Bounds on the charge dispersion of a superconducting island with Josephson energy −4 cos φ + 8 cos 4φ

A superconducting island has H = 4(n − g)² + V in units of its charging energy e²/2C, with V = −4 cos φ + 8 cos 4φ. The phase φ has period 2π, and n = −i d/dφ counts Cooper pairs, with no cut-off. The offset charge is g. Bound the charge dispersion, Δ, which is the ground energy at g = ½ minus that at g = 0.

Bounds, including derived ones, are rounded outwards (lower ones down, upper ones up). The relative width of Δ's interval comes from the printed numbers.

Gauging g away makes ψ periodic at g = 0 and antiperiodic at g = ½. Let E₀ be the lowest periodic level, and E₊ and E₋ the lowest even and odd antiperiodic ones, so that Δ = min(E₊, E₋) − E₀. In z = cos φ, V = 64z⁴ − 64z² − 4z + 8. Each of these states has the sign of a known function G, so μₜ = ∫zᵗ Gψ dφ are moments of a positive measure (Handy and Bessis). Write (H − E)Gh = GR, with primes for d/dz. Then ∫GRψ = 0 for h = zᵗ is their recursion, and their Hankel minors are nonnegative.
For E₀, with G = 1 and μ₀ = 1:
  R = (4z² − 4)h″ + 4zh′ + (64z⁴ − 64z² − 4z + 8 − E)h
  64μₜ₊₄ − 64μₜ₊₂ − 4μₜ₊₁ + [4(t² + 2) − E]μₜ − 4t(t − 1)μₜ₋₂ = 0
  μ₄ = (−8 + E + 4μ₁ + 64μ₂)/64
  μ₅ = (−12μ₁ + Eμ₁ + 4μ₂ + 64μ₃)/64
  μ₆ = (E + 4μ₁ + 40μ₂ + Eμ₂ + 4μ₃)/64
  μ₂μ₄ − μ₃² = (−8μ₂ + Eμ₂ + 4μ₁μ₂ + 64μ₂² − 64μ₃²)/64 ≥ 0
For E₊, with G = cos(φ/2) and μ₀ = 1:
  R = (4z² − 4)h″ + (8z − 4)h′ + (64z⁴ − 64z² − 4z + 9 − E)h
  64μₜ₊₄ − 64μₜ₊₂ − 4μₜ₊₁ + [(4t² + 4t + 9) − E]μₜ − 4tμₜ₋₁ − 4t(t − 1)μₜ₋₂ = 0
  μ₄ = (−9 + E + 4μ₁ + 64μ₂)/64
  μ₅ = (4 − 17μ₁ + Eμ₁ + 4μ₂ + 64μ₃)/64
  μ₆ = (−1 + E + 12μ₁ + 31μ₂ + Eμ₂ + 4μ₃)/64
  μ₂μ₄ − μ₃² = (−9μ₂ + Eμ₂ + 4μ₁μ₂ + 64μ₂² − 64μ₃²)/64 ≥ 0
For E₋, with G = sin(φ/2) and μ₀ = 1:
  R = (4z² − 4)h″ + (8z + 4)h′ + (64z⁴ − 64z² − 4z + 9 − E)h
  64μₜ₊₄ − 64μₜ₊₂ − 4μₜ₊₁ + [(4t² + 4t + 9) − E]μₜ + 4tμₜ₋₁ − 4t(t − 1)μₜ₋₂ = 0
  μ₄ = (−9 + E + 4μ₁ + 64μ₂)/64
  μ₅ = (−4 − 17μ₁ + Eμ₁ + 4μ₂ + 64μ₃)/64
  μ₆ = (−1 + E − 4μ₁ + 31μ₂ + Eμ₂ + 4μ₃)/64
  μ₂μ₄ − μ₃² = (−9μ₂ + Eμ₂ + 4μ₁μ₂ + 64μ₂² − 64μ₃²)/64 ≥ 0

An h with R > 0 contradicts this, and so excludes E. For G = 1 and E = −2.8,
  h = −z⁶ − 50z⁵ − 100z⁴ + 30z³ + 110z² + 80z + 90
  h′ = −6z⁵ − 250z⁴ − 400z³ + 90z² + 220z + 80
  h″ = −30z⁴ − 1000z³ − 1200z² + 180z + 220
  R = −64z¹⁰ − 3200z⁹ − 6336z⁸ + 5124z⁷ + 13485.2z⁶ − 1940z⁵ − 8760z⁴ − 156z³ + 1668z² + 104z + 92
R is positive for −1 < z < 1, with minimum 10 at z ≈ 0.717. As h > 0 too, the local energy E + R/h exceeds E, and E₀ > −2.8 (Barta).
For G = 1 and E = −1.3,
  h = z⁶ + 100z⁵ + 160z⁴ − 60z³ − 186z² − 160z − 127
  h′ = 6z⁵ + 500z⁴ + 640z³ − 180z² − 372z − 160
  h″ = 30z⁴ + 2000z³ + 1920z² − 360z − 372
  R = 64z¹⁰ + 6400z⁹ + 10176z⁸ − 10244z⁷ − 22390.7z⁶ + 3890z⁵ + 15624z⁴ + 266z³ − 3617.8z² − 180z + 306.9
R is positive for −1 < z < 1, with minimum 13 at z ≈ 0.395. Here h < 0, so the local energy E + R/h is below E, and E₀ < −1.3.
For G = cos(φ/2) and E = −1.94,
  h = z⁸ + 0.3z⁷ − 2z⁶ − 1.6z⁵ − 2z⁴ + 0.1z³ + 3.42z² + 2.283z + 3.385
  h′ = 8z⁷ + 2.1z⁶ − 12z⁵ − 8z⁴ − 8z³ + 0.3z² + 6.84z + 2.283
  h″ = 56z⁶ + 12.6z⁵ − 60z⁴ − 32z³ − 24z² + 0.6z + 6.84
  R = 64z¹² + 19.2z¹¹ − 192z¹⁰ − 125.6z⁹ + 297.74z⁸ + 155.282z⁷ − 237z⁶ − 64.192z⁵ + 87.48z⁴ + 6.102z³ − 11.4772z² − 0.05998z + 0.5399
R is positive for −1 < z < 1, with minimum 0.0091 at z ≈ 0.747. Also h > 0, so E₊ > −1.94.
For G = cos(φ/2) and E = −1.87,
  h = −z⁸ − 0.4z⁷ + 2.1z⁶ + 1.75z⁵ + 2z⁴ − 0.2z³ − 3.39z² − 2.5z − 3.405
  h′ = −8z⁷ − 2.8z⁶ + 12.6z⁵ + 8.75z⁴ + 8z³ − 0.6z² − 6.78z − 2.5
  h″ = −56z⁶ − 16.8z⁵ + 63z⁴ + 35z³ + 24z² − 1.2z − 6.78
  R = −64z¹² − 25.6z¹¹ + 198.4z¹⁰ + 141.6z⁹ − 303.67z⁸ − 195.148z⁷ + 258.867z⁶ + 90.6225z⁵ − 105.42z⁴ − 10.214z³ + 16.1107z² − 1.635z + 0.10765
R is positive for −1 < z < 1, with minimum 0.011 at z ≈ 0.582. Here h < 0, so the local energy E + R/h is below E, and E₊ < −1.87.
Together these prove only E₊ − E₀ < 0.93. The table has the best bounds found as more moments are used, each with an exactly checked h. Diagonalization guides the search for E.

moments up to | E₀ | E₊ | E₋ | Δ | seconds
z⁴ | [−10.9, 12.1] | [−9.9, 13.1] | [−10.0, 13.1] | ≤ 24 | 0.1
z⁶ | [−9.5, 6.5] | [−9.4, 6.5] | [−5.6, 10.5] | ≤ 16 | 0.08
z⁸ | [−3.4, 1.5] | [−2.7, −0.7] | [−0.1, 3.4] | ≤ 2.7 | 0.09
z¹⁰ | [−2.6, −1.4] | [−2.39, −1.3] | [1.2, 2.3] | ≤ 1.3 | 0.09
z¹² | [−2.12, −1.92] | [−1.928, −1.881] | [1.64, 1.79] | ≤ 0.239 | 0.1
z¹⁶ | [−2.0239, −2.0216] | [−1.90706, −1.90657] | [1.7235, 1.7251] | [0.11454, 0.11733] | 0.2
z²⁰ | [−2.022744, −2.022730] | [−1.9067957, −1.9067928] | [1.7242375, 1.7242454] | [0.1159343, 0.1159512] | 0.3

The last interval for Δ has a width of 1.5×10⁻⁴ times its midpoint. At g = ½ the ground state is even about φ = 0 in this gauge, and the first excitation energy lies in [3.6310303, 3.6310411].

The same method gives Δ as the capacitance is scaled, with V and the unit of energy kept.

factor | Δ
0.5 | [0.67987, 0.68040]
1 | [0.1159343, 0.1159512]
2 | [0.00846888, 0.00846968]
3 | [0.00102259, 0.00102319]